Temple's bound by hand for the lowest S level of charges −1, −1, +4 with masses 4, 1, 36

Particles 1, 2 and 3 have charges −1, −1, +4 and masses 4, 1, 36, and move in continuous space. With ħ = 1,
H = p₁²/8 + p₂²/2 + p₃²/72 − 4/r₁ − 4/r₂ + 1/r₁₂,
where r₁ and r₂ are measured from particle 3 and p₃ = −p₁ − p₂.
The S sector has L = 0 and even parity. Its continuum starts at E∞ = −28.8, the 1s energy of the pair (1, 3), whose reduced mass is 3.6. Enclose its lowest level E₁ with a single exponential, relative to the binding energy B = E∞ − E₁.

Bounds are rounded outwards (lower ones down, upper ones up). Gaps and the final percentages come from the printed numbers.

Removing the recoil. Particle 3's kinetic energy and a share of particle 1's attraction form a hydrogenic problem, so p₃²/72 − 0.4/r₁ ≥ −36 × 0.4²/2. That leaves an atom with a fixed centre:
H ≥ H′ = p₁²/8 + p₂²/2 − 3.6/r₁ − 4/r₂ + 1/r₁₂ − 2.88

The next level. Removing the positive term 1/r₁₂ lowers the first levels to −36.8 (1s1s), −30.8 (1s2s) and −29.688… (1s3s). On 1s1s and 1s2s, r₁₂ has the matrix D ≈ [0.3930, −0.1361; −0.1361, 1.505], and by Cauchy–Schwarz 1/r₁₂ is at least the operator that is D⁻¹ on them and 0 elsewhere (Bazley's projection). Adding D⁻¹ to their energies gives [−34.173, 0.238; 0.238, −30.114], with eigenvalues −34.187 and −30.100. 1s3s and the higher states stay put, so, rounding down, E₂ ≥ −30.11. With no level in between, (H − E₁)(H + 30.11) ≥ 0, which is Temple's E₁ ≥ ⟨H⟩ − σ²/(−30.11 − ⟨H⟩) for a state with ⟨H⟩ < −30.11 and variance σ².

An uncorrelated function. Take φ = exp(−14.4r₁ − 3.2r₂), with θᵢ the angle at particle i:
Hφ/φ = −7664/225 − 32/(45r₂) + 1/r₁₂ − 1.28 cos θ₃.
Here ⟨1/r₂⟩ = 3.2, ⟨1/r₁₂⟩ = 20016/6655 and ⟨cos θ₃⟩ = 0, so ⟨H⟩ ≈ −34.0622 − 2.2756 + 3.0077 = −33.3301, which rounds up to −33.330. Also ⟨1/r₁₂²⟩ ≈ 16.70, ⟨1/r₂²⟩ = 20.48, ⟨1/(r₂r₁₂)⟩ = 9216/605, ⟨cos² θ₃⟩ = 1/3 and ⟨cos θ₃/r₁₂⟩ = 2592/6655. The covariances of 1/r₂, 1/r₁₂ and cos θ₃ are
[10.24, 5.609, 0; 5.609, 7.654, 0.3895; 0, 0.3895, 0.3333].
Weighted by the coefficients in Hφ/φ, the diagonal gives 5.178 + 7.654 + 0.546 and the cross terms −8.974, so σ² ≈ 4.404. Subtracting 4.404/3.22 gives −34.698 ≤ E₁ ≤ −33.330.

A correlated function. Take φ = exp(−14.4r₁ − 3.6r₂ + 0.35r₁₂):
Hφ/φ ≈ −35.5366 − 0.3/r₂ + 0.5625/r₁₂ + 1.26 cos θ₁ + 1.26 cos θ₂ − 1.44 cos θ₃.
Here ⟨1/r₂⟩ ≈ 3.272, ⟨1/r₁₂⟩ ≈ 3.028, ⟨cos θ₁⟩ ≈ 0.2346, ⟨cos θ₂⟩ ≈ 0.9382 and ⟨cos θ₃⟩ ≈ −0.02280, so ⟨H⟩ ≈ −35.5366 − 0.9816 + 1.7033 + 0.2956 + 1.1821 + 0.0328 = −33.3044, which rounds up to −33.304. The covariances of 1/r₂, 1/r₁₂, cos θ₁, cos θ₂ and cos θ₃ are
[10.90, 5.717, 0.3970, −0.2756, 0.006698; 5.717, 7.592, −0.05465, −0.2186, 0.3970; 0.3970, −0.05465, 0.3174, −0.01518, −0.2959; −0.2756, −0.2186, −0.01518, 0.02467, −0.01914; 0.006698, 0.3970, −0.2959, −0.01914, 0.3321].
Weighted by the coefficients in Hφ/φ, the diagonal gives 0.981 + 2.402 + 0.504 + 0.039 + 0.689 and the cross terms −1.951, so σ² ≈ 2.664. Subtracting 2.664/3.194 gives −34.139 ≤ E₁ ≤ −33.304.

For scale, a separate calculation with 91 Hylleraas terms gives −33.35761 ≤ E₁ ≤ −33.35727, whose upper end gives B ≈ 4.56. These are several choices of exp(−αr₁ − βr₂ + γr₁₂), some tuned on a coarse grid:
choice | α, β, γ | E₁ ≤ | σ² | E₁ ≥ | gap/B
hydrogenic | 14.4, 3.8918…, 0 | −33.006 | 9.71 | −36.36 | 0.74
tuned for ⟨H⟩ at γ = 0 | 14.4, 3, 0 | −33.337 | 4.716 | −34.799 | 0.32
tuned for Temple at γ = 0 | 14.4, 3.2, 0 | −33.330 | 4.404 | −34.698 | 0.30
tuned for ⟨H⟩ | 14.4, 3.2, 0.1 | −33.339 | 3.58 | −34.448 | 0.24
tuned for Temple | 14.4, 3.6, 0.35 | −33.304 | 2.664 | −34.139 | 0.18
exact cusps | 14.4, 3.8918…, 0.8 | −33.2339 | 6.186 | −35.215 | 0.43

One more term, ψ = (1 + t f) exp(−14.4r₁ − 3.6r₂ + 0.35r₁₂), with t chosen for the lower bound:
f | t | E₁ ≤ | σ² | E₁ ≥ | gap/B
r₁₂² | −0.23 | −33.2428 | 2.27 | −33.968 | 0.16
r₁r₂ cos θ₃ | 0.83 | −33.330 | 1.34 | −33.747 | 0.091
r₂² | 0.62 | −33.267 | 2.34 | −34.009 | 0.16
The table leaves out f = r₁₂, (r₁ − r₂)², r₁r₂, r₁, r₂ and (r₁₂ − r₂), each of which removes under 3% of the lower bound's error. For f = r₁r₂ cos θ₃, in Lehmann's form, E₁ ≥ −30.11 + ‖(H + 30.11)ψ‖²/⟨ψ|H + 30.11|ψ⟩ ≈ −30.11 − (12.868 − 2.8114t + 1.6840t²)/(3.1945 + 0.060551t − 0.042088t²), which at t = 0.83 is at least −33.747.

Measured from −33.35727, that function's upper bound is 0.60% of B higher and its lower bound 8.5% lower, against 75% without repulsion. Bazley's small matrix itself gives E₁ ≥ −34.19, which is 18% lower.